Testing a local energy checked on a grid for a quadratic-plus-quartic potential on the line

(a) A particle on the line has H = −d²/dx² + V with V = x⁴/4 + x²/2 (ħ²/2m = 1). E₀ is its lowest energy. The ground state has no node, so work among even states. By symmetry all formulas are written for x > 0. Let C be the least value of Hξ/ξ at x = 1/2, 1 and 2, where ξ > 0 has −ξ′/ξ = x²/3 + 2x/3. Prove or refute the claim E₀ ≥ C.
(b) As in (a), with V = x⁴/2 + x²/2 and −ξ′/ξ = x²/2 + x/2.
(c) As in (a), with V = 9x⁴ + x²/2 and −ξ′/ξ = 3x².

Bounds are rounded outwards (lower ones down, upper ones up), energy variances are rounded up, and in the proof C is rounded towards E₀. Gaps and percentages come from the rounded numbers as printed.

(a) The local energy is x⁴/4 + x²/2 + (2x/3 + 2/3) − (x⁴/9 + 4x³/9 + 4x²/9) = 5x⁴/36 − 4x³/9 + x²/18 + 2x/3 + 2/3, with the values
  x = 1/2: 5/576 − 1/18 + 1/72 + 1/3 + 2/3 = 557/576
  x = 1: 5/36 − 4/9 + 1/18 + 2/3 + 2/3 = 13/12
  x = 2: 20/9 − 32/9 + 2/9 + 4/3 + 2/3 = 8/9
so C = 8/9 < 0.8889. But as x → 0 it tends to 2/3, which is lower, so Barta's inequality with ξ does not give C.

Let E₁ be the next level in this sector. The harmonic potential V₀ = 16x²/9 has levels eₙ = (4/3)(4n + 1). Since
  V − V₀ + 5/3 = x⁴/4 − 23x²/18 + 5/3 = (1/4)(x² − 23/9)² + 11/324 ≥ 0
min–max gives E₁ ≥ 20/3 − 5/3 = 5. If E₁ ≥ ρ, then (H − E₀)(H − ρ) ≥ 0, so a state of mean energy η < ρ and variance σ² gives Temple's bounds η − σ²/(ρ − η) ≤ E₀ ≤ η.

For ψ = φ = e^(−7x²/12), (H − 7/6)ψ = (x⁴/4 − 31x²/36)φ. Averaging over the normalized φ², ⟨xⁿ⁺²⟩/⟨xⁿ⟩ = 3(n + 1)/7, so ⟨x²⟩ = 3/7, ⟨x⁴⟩ = 27/49, ⟨x⁶⟩ = 405/343 and ⟨x⁸⟩ = 1215/343. Then
  (ψ, (H − 7/6)ψ) = ⟨x⁴/4 − 31x²/36⟩ = 27/196 − 31/84 = −34/147
  ‖(H − 7/6)ψ‖² = ⟨x⁸/16 − 31x⁶/72 + 961x⁴/1296⟩ = 1215/5488 − 1395/2744 + 961/2352 = 143/1176
so η = 7/6 − 34/147 = 275/294 and σ² = 143/1176 − (34/147)² < 0.0682. Thus E₀ ≥ 275/294 − 0.0682/(5 − 275/294) > 0.9185. That exceeds C, so the claim is true here.

So 0.9185 ≤ E₀ ≤ 0.9354, a gap of 1.8% of the zero-point energy. Numerically (uncertified) E₀ ≈ 0.92626. On the same scale the lower bound misses it by 0.84%, and the upper by 0.99%. C ≈ 0.88889 lies below the numerical E₀ by 4.0% of that scale.

(b) The local energy is x⁴/2 + x²/2 + (x + 1/2) − (x⁴/4 + x³/2 + x²/4) = x⁴/4 − x³/2 + x²/4 + x + 1/2, with the values
  x = 1/2: 1/64 − 1/16 + 1/16 + 1/2 + 1/2 = 65/64
  x = 1: 1/4 − 1/2 + 1/4 + 1 + 1/2 = 3/2
  x = 2: 4 − 4 + 1 + 2 + 1/2 = 7/2
so C = 65/64 < 1.016. But as x → 0 it tends to 1/2, which is lower, so Barta's inequality with ξ does not give C.

The harmonic potential V₀ = 9x²/4 has levels eₙ = (3/2)(4n + 1). Since
  V − V₀ + 49/32 = x⁴/2 − 7x²/4 + 49/32 = (1/2)(x² − 7/4)² ≥ 0
min–max gives E₁ ≥ 15/2 − 49/32 = 191/32 > 17/3.

For ψ = φ = e^(−5x²/8), (H − 5/4)ψ = (x⁴/2 − 17x²/16)φ. Averaging over the normalized φ², ⟨xⁿ⁺²⟩/⟨xⁿ⟩ = 2(n + 1)/5, so ⟨x²⟩ = 2/5, ⟨x⁴⟩ = 12/25, ⟨x⁶⟩ = 24/25 and ⟨x⁸⟩ = 336/125. Then
  (ψ, (H − 5/4)ψ) = ⟨x⁴/2 − 17x²/16⟩ = 6/25 − 17/40 = −37/200
  ‖(H − 5/4)ψ‖² = ⟨x⁸/4 − 17x⁶/16 + 289x⁴/256⟩ = 84/125 − 51/50 + 867/1600 = 1551/8000
so η = 5/4 − 37/200 = 213/200 and σ² = 1551/8000 − (37/200)² < 0.16. Thus E₀ ≥ 213/200 − 0.16/(17/3 − 213/200) > 1.030. That exceeds C, so the claim is true here.

So 1.030 ≤ E₀ ≤ 1.065, a gap of 3.3% of the zero-point energy. Numerically (uncertified) E₀ ≈ 1.0542. On the same scale the lower bound misses it by 2.3%, and the upper by 1.0%. C ≈ 1.0156 lies below the numerical E₀ by 3.7% of that scale.

(c) The local energy is 9x⁴ + x²/2 + 6x − 9x⁴ = x²/2 + 6x, with the values
  x = 1/2: 1/8 + 3 = 25/8
  x = 1: 1/2 + 6 = 13/2
  x = 2: 2 + 12 = 14
so C = 25/8 = 3.125. But as x → 0 it tends to 0, which is lower, so Barta's inequality with ξ does not give C.

The state ψ = e^(−ax²/2) has ⟨xⁿ⁺²⟩/⟨xⁿ⟩ = (n + 1)/(2a), and kinetic energy a/2. So ⟨H⟩ = a/2 + 27/(4a²) + 1/(4a), which has a minimum near a = 3.06, and a = 3 gives E₀ ≤ 3/2 + 3/4 + 1/12 = 7/3 < 2.334. That is less than C, so the claim is false.

A valid lower bound. For real W(x), integrating ‖ψ′ + Wψ‖² by parts gives H = A†A + U, with A = d/dx + W and U = V + W′ − W² (W(0) = 0 leaves no boundary term). As A†A ≥ 0, E₀ ≥ inf U, and a number lies under U if the difference can be written with no negative term. With W = bx² + ax, U = (9 − b²)x⁴ − 2abx³ + (1/2 − a²)x² + 2bx + a, and inf U is largest near a = 2.06 and b = 1.02. For W = x² + 21x/10,
  W′ = 2x + 21/10 and W² = x⁴ + 21x³/5 + 441x²/100
  U = 8x⁴ − 21x³/5 − 391x²/100 + 2x + 21/10
  U − 2 = 8x⁴ − 21x³/5 − 391x²/100 + 2x + 1/10 = (x − 5/8)²(8x² + 29x/5 + 43/200) + x/320 + 41/2560 ≥ 0
so E₀ ≥ 2.

So 2.000 ≤ E₀ ≤ 2.334, a gap of 15% of the zero-point energy. Numerically (uncertified) E₀ ≈ 2.2917. On the same scale the lower bound misses it by 13%, and the upper by 1.8%. C = 3.125 lies above the numerical E₀ by 36% of that scale.